He⁺ in a hard sphere with a field gradient and a magnetic field

In atomic units and without spin, H = ½(p + A)² − 2/r + 0.06(2z² − x² − y²), with A = (−y, x, 0), in the continuum ball r < 3, with ψ = 0 at its wall. Enclose E, the lowest level with L_z = −1 and even parity in z. Levels are counted within that sector.

Bounds are rounded outwards (lower ones and floors down, upper ones up). Gaps come from the printed numbers.

Split off U = 0.06(2z² − x² − y²) + 0.5(x² + y²), which is at least −0.54 in the ball. The rest, including L_z, separates, and local energies bound its first levels:
level | orbital | at least | with U = −0.54
1 | 2p | −1.223 | −1.763
2 | 4f | 0.686 | 0.146
3 | 3p | 0.686 | 0.146
4 | 6h | 2.931 | 2.391

Try f = r(3 − r)Y(1, −1), where Y(ℓ, m) are normalized spherical harmonics with Condon–Shortley signs.
  (2z² − x² − y²)Y(1, −1) = r²[−(2/5)Y(1, −1) + (6√14/35)Y(3, −1)], and ⟨r²⟩ = 15/4.
  (x² + y²)Y(1, −1) = r²[(4/5)Y(1, −1) − (2√14/35)Y(3, −1)], and ⟨r²⟩ = 15/4.
With ⟨½p²⟩ = 7/6 and ⟨1/r⟩ = 7/12, E ≤ 7/6 − 7/6 − 1 − 0.09 + 1.5 ≤ 0.410, and the variance is 2.153. Temple's bound E ≥ ⟨H⟩ − variance/(ρ − ⟨H⟩) needs a floor ρ under level 2 but above ⟨H⟩, and 0.146 is too low.

To raise it, replace U by sU − 0.54(1 − s), so that every level rises with s. A floor ρ for one level then stays valid at larger s. There, each negative root of (H − ρ)v = μ(H − ρ)²v in a basis gives a floor ρ + 1/μ for one of the levels below (Lehmann). With 56 polynomials, and each s chosen beforehand from their Ritz values:
s | floor used | new floors, from level 1 | seconds, given the matrices
1 | 2.391 for level 4 | −0.400, 1.629, 2.050 | 0.004
With ρ = 1.629 as the floor for level 2, the single function f gives E ≥ 0.4100 − 2.153/1.219 ≥ −1.4. Four orthogonal functions, each normalized, do better:
function | row of H | row of H² | coefficient
r(3 − r)Y(1, −1) | 0.410, 1.344, −0.284, 0 | 2.321, 5.574, −1.194, −0.932 | 15
r(3 − r)(r − 15/8)Y(1, −1) | 1.344, 2.472, −0.220, −0.211 | 5.574, 18.894, −2.155, −3.143 | −4
r³(3 − r)Y(3, −1) | −0.284, −0.220, 2.648, 1.894 | −1.194, −2.155, 13.948, 30.795 | 3
r³(3 − r)(r − 9/4)Y(3, −1) | 0, −0.211, 1.894, 6.688 | −0.932, −3.143, 30.795, 103.856 | −1
That mixture has ⟨H⟩ ≈ −32.29/251 ≈ −0.129, ⟨H²⟩ ≈ 147.343/251 ≈ 0.587 and variance 0.570, so −0.46 ≤ E ≤ −0.12.

Lehmann's lower bound is Temple's for the best mixture. Here it and Ritz's upper bound use polynomials in r, x, y and z that vanish at the wall, and Δ ≈ 2.03 is the distance to level 2.
degree | functions | Lehmann from 0.146 | Lehmann from 1.629 | Ritz | gap/Δ | seconds, given the matrices
2 | 1 | no bound | −1.4 | 0.5 | 0.94 | 0.005
3 | 2 | −2.0 | −0.49 | −0.25 | 0.12 | 0.003
4 | 4 | −0.50 | −0.411 | −0.390 | 0.010 | 0.003
5 | 6 | −0.417 | −0.4020 | −0.3983 | 0.0018 | 0.003
6 | 9 | −0.4025 | −0.39995 | −0.39919 | 3.7e-4 | 0.003
8 | 16 | −0.399332 | −0.399301 | −0.399289 | 5.9e-6 | 0.003
10 | 25 | −0.39928997 | −0.399289843 | −0.399289798 | 2.2e-8 | 0.003

The best function has ⟨2z² − x² − y²⟩ ≈ −0.538 (f has −1.50) and ⟨x² + y²⟩ ≈ 1.45 (f has 3.00), and its largest weights are 0.9949 on Y(1, −1), 0.0050 on Y(3, −1) and 2.1e-5 on Y(5, −1) (uncertified).

Scaling the applied fields:
factor | steps in s | level 2's floor before | after | lower | upper
0.1 | 0 | 1.532 | 1.532 | −0.31805 | −0.31804
0.3 | 1 | 1.224 | 1.476 | −0.44746 | −0.44745
0.7 | 1 | 0.608 | 1.489 | −0.49149 | −0.49148
1 | 1 | 0.146 | 1.629 | −0.39929 | −0.39928
1.3 | 2 | −0.316 | 1.750 | −0.25391 | −0.25390